Relaxation rate of a birth–death process with stimulated and spontaneous emission

A count n = 0, 1, 2, … rises by one at rate b(n) = 0.2n(n − 1) + (n + 1) (pairwise autocatalysis + stimulated and spontaneous emission) and falls by one at rate d(n) = 0.02n(n − 1)(n − 2) + 6n/(n² + 4) (three-body loss + substrate-inhibited removal). Bound the generator's gap Δ, with no cut-off on n.

Bounds are rounded outwards (lower ones down, upper ones up), and the constant B in Hardy's inequality is rounded up. Percentages come from the printed bounds.

For any observable f, the differences f(n+1) − f(n) decay under a tridiagonal matrix whose row n is −d(n), a(n) = b(n) + d(n+1), −b(n+1). Constants drop out, so its lowest level is Δ. A positive trial vector with successive ratios v(n) gives Chen's Barta-type bound Δ ≥ inf κ(n), κ = a(n) − d(n)/v(n−1) − b(n+1)v(n).
With v = 1, κ = (3n⁶ − 17n⁵ − 69n⁴ − 283n³ − 874n² − 1160n + 200)/[50(n² + 2n + 5)(n² + 4)], and runs 0.2, −1.1, −1.80, −2.02, −2.05, −1.93, −1.71, …. Its least value is at n = 4, and gives no bound.

From π(n+1)/π(n) = b(n)/d(n+1), the equilibrium π runs 0.000042, 0.000035, 0.000047, 0.00011, 0.00033, 0.0011, 0.0033, 0.0086, 0.019, 0.036, 0.058, 0.083, 0.105, 0.119, 0.122, 0.114, 0.098, 0.078, 0.057, 0.039, 0.025, 0.015, …, with median 14 and peaks at 0 and 14. Hardy's inequality gives Δ ≥ 1/(4B), where B is the largest product of a tail's probability and the resistance Σ1/(πb) between it and the median. From the unrounded π, the largest on each side are 0.0000422 × 46498 for n ≤ 0 and 0.233 × 0.468 for n ≥ 17. So Δ ≥ 1/(4 × 1.97) ≥ 0.126.

To force κ ≥ x, take p(n) = b(n+1)v(n) from the pivots p(n) = a(n) − x − b(n)d(n)/p(n−1). Long values of b, d and a are shown to five digits, but used unrounded:
n | b | d | a | p at x = 0.386, rounded down | at 0.387, up
0 | 1 | 0 | 2.2 | 1.814 | 1.813
1 | 2 | 1.2 | 3.5 | 1.7909 | 1.7893
2 | 3.4 | 1.5 | 1594/325 | 1.6708 | 1.6674
3 | 5.2 | 489/325 | 6.88 | 1.8112 | 1.8007
4 | 7.4 | 1.68 | 1397/145 | 2.3845 | 2.3436
5 | 10 | 324/145 | 13.3 | 3.5431 | 3.3786
6 | 13 | 3.3 | 4768/265 | 5.4984 | 4.9079
7 | 16.4 | 1323/265 | 23.826 | 8.5489 | 6.7564
8 | 20.2 | 3156/425 | 30.915 | 12.982 | 8.3268
9 | 24.4 | 4554/425 | 5119/130 | 18.851 | 7.591
10 | 29 | 1947/130 | 49.328 | 25.901 | −8.2755
11 | 34 | 20.328 | 60.886 | 33.816 | –
12 | 39.4 | 4974/185 | 74.171 | 42.458 | –
13 | 45.2 | 34.771 | 89.3 | 51.897 | –
14 | 51.4 | 44.1 | 106.39 | – | –
As p(13) ≥ b(14), continue with v = 1. Then κ(14 + j) − 0.386 ≥ (30j⁶ + 2350j⁵ + 75417j⁴ + 1260536j³ + 11438443j² + 52265404j + 89470600)/[500(j² + 30j + 229)(j² + 28j + 200)] ≥ 0, so Δ ≥ 0.386. The pivot −8.2755 shows that a finite block has a level at or below 0.387, so Δ ≤ 0.387.

The same two tests, with x optimized:
pivots kept | tail v | Δ ≥ | Δ ≤ | width over the best upper bound | seconds
3 | 1 | none | 0.695 | – | 0.2
6 | 1 | none | 0.399 | – | 0.2
9 | 1 | none | 0.3877 | – | 0.2
11 | 1 | none | 0.38691 | – | 0.2
14 | 1 | 0.38612 | 0.386670 | 0.14% | 0.2
17 | 1 | 0.386565 | 0.386615 | 0.013% | 0.2
20 | 1 | 0.386593 | 0.386600 | 0.0018% | 0.2

So 0.386593 ≤ Δ ≤ 0.386600, a width of 0.0018% of the upper bound. Hardy reaches 33% of that bound. The test function n has ⟨b⟩/Var n ≈ 54.8/10.8, about 13.1 times that bound (uncertified).